Electron capture from Li²⁺ (n = 2) into Cl¹⁶⁺ (n = 8)

An electron in ℝ³ has H = −½Δ − 17/r_A − 3/r_B in atomic units, with A and B fixed R apart. In ξ = (r_A+r_B)/R and η = (r_B−r_A)/R, the level 9lσ of ClLi¹⁹⁺ has axial angular momentum m = 0, no node in ξ and 8 nodes in η, and 10mσ has one more in η (the names are those of the united atom). How close do their energies E come for 10 ≤ R ≤ 15?

Bounds are rounded outwards (lower ones down, upper ones up). Percentages and the tables' bounds on the gap come from the printed numbers.

A's n = 8 parabolic state with n₁ = 0, n₂ = 7 has E ≈ −289/128 − 3/R − 252/(17R²) − 76.73/R³, and B's n = 2 state with n₂ = 1 has E ≈ −9/8 − 17/R − 17/R² − 34/(3R³). To order 1/R these uncertified curves meet at 14/(145/128) = 12.4, and with all their terms at 12.1. Their combinations have 7 + 1 = 8 or 9 nodes in η.

With E = −2p²/R², 2r_Ar_B(H−E) is the sum of X = −∂(ξ²−1)∂ + p²(ξ²−1) − 20Rξ on ξ > 1 and Y = −∂(1−η²)∂ + p²(1−η²) − 14Rη on |η| < 1. Both levels use X's lowest eigenvalue α, with Y's ninth or tenth β. Those never coincide, so 9lσ and 10mσ can't cross. As α + β grows with p and vanishes at a level, the level is above a trial energy exactly when α + β > 0 there. On Laguerre and Legendre series, X and Y are diagonal plus a sum of squares. Dropping the squares beyond a cut gives exact floors under α and β, and zeroing the coefficients beyond it gives ceilings.
At R = 12.2 and p = 14.1, 9lσ has α ≤ −224 and β ≤ 223, so α + β ≤ −1, and 10mσ has α ≥ −224.9 and β ≥ 225.7, so α + β ≥ 0.8. In Y, 198.8(1−η²) − 170.8η crests at η = −0.43 with the value 235.5, 12.6 above 9lσ's β ≈ 222.9, so the electron has to tunnel from B to A.

At 12.2, cuts at N Laguerre and L Legendre terms give:
N | L | 9lσ | 10mσ | apart by at least | time
2 | 15 | [−5.91, −2.65] | [−5.52, −2.31] | overlap | 20 ms
2 | 17 | [−5.46, −2.66] | [−4.31, −2.47] | overlap | 20 ms
2 | 19 | [−3.47, −2.67] | [−2.84, −2.58] | overlap | 20 ms
3 | 21 | [−2.759, −2.695] | [−2.660, −2.637] | 0.035 | 20 ms
3 | 24 | [−2.7077, −2.7056] | [−2.6476, −2.6458] | 0.058 | 20 ms
4 | 27 | [−2.7060, −2.7059] | [−2.6461, −2.6459] | 0.0598 | 20 ms

From 10 to 15 the two trade places. The last column has each one's probability (uncertified) of being on B's side of the crest in Y's potential.
R | 9lσ | 10mσ | gap ≤ | on B
10 | [−3.08, −3.07] | [−2.80, −2.79] | 0.29 | 0.73, 0.26
11.5 | [−2.799, −2.798] | [−2.704, −2.703] | 0.096 | 0.61, 0.37
12.2 | [−2.70593, −2.70592] | [−2.64600, −2.64599] | 0.0600 | 0.26, 0.70
13 | [−2.646, −2.645] | [−2.556, −2.555] | 0.091 | 0.03, 0.95
14 | [−2.60, −2.59] | [−2.45, −2.44] | 0.16 | <0.01, 0.98
15 | [−2.57, −2.56] | [−2.35, −2.34] | 0.23 | <0.01, 0.99

A table says nothing between its rows, but the product RE falls as R grows, by the virial theorem. So on a stretch [x, y] the gap is at least (y × 10mσ's floor at y − x × 9lσ's ceiling at x)/y. For instance,
on [14, 15], (14×2.59 − 15×2.35)/15 ≥ 0.0673;
on [13.38, 14], (13.38×2.62 − 14×2.45)/14 ≥ 0.0539;
on [12.99, 13.38], (12.99×2.645 − 13.38×2.512)/13.38 ≥ 0.0559;
on [12.26, 12.39], (12.26×2.699 − 12.39×2.627)/12.39 ≥ 0.0436;
on [12.13, 12.26], (12.13×2.713 − 12.26×2.64)/12.26 ≥ 0.0442;
on [11.99, 12.13], (11.99×2.729 − 12.13×2.653)/12.13 ≥ 0.0445;
on [10.25, 11.1], (10.25×3.02 − 11.1×2.732)/11.1 ≥ 0.0567;
on [10, 10.25], (10×3.07 − 10.25×2.79)/10.25 ≥ 0.205.
14 stretches prove a gap of at least 0.0400, 28 stretches (0.8 s) prove 0.0550, and 64 stretches (2.1 s) prove 0.0590. So the least gap is in [0.0590, 0.0600], which fixes it to 1.7%; its top end is 5.3% of Li²⁺'s n = 2 binding energy.

The slopes of the two series differ by 14/R² + 4.35/R³ − 196/R⁴ = 0.0876 at R = 12.2. With that, Landau–Zener theory (no bound) gives even odds of capture in one passage at the radial speed π(0.0600)²/(2 ln 2 × 0.0876) = 0.093.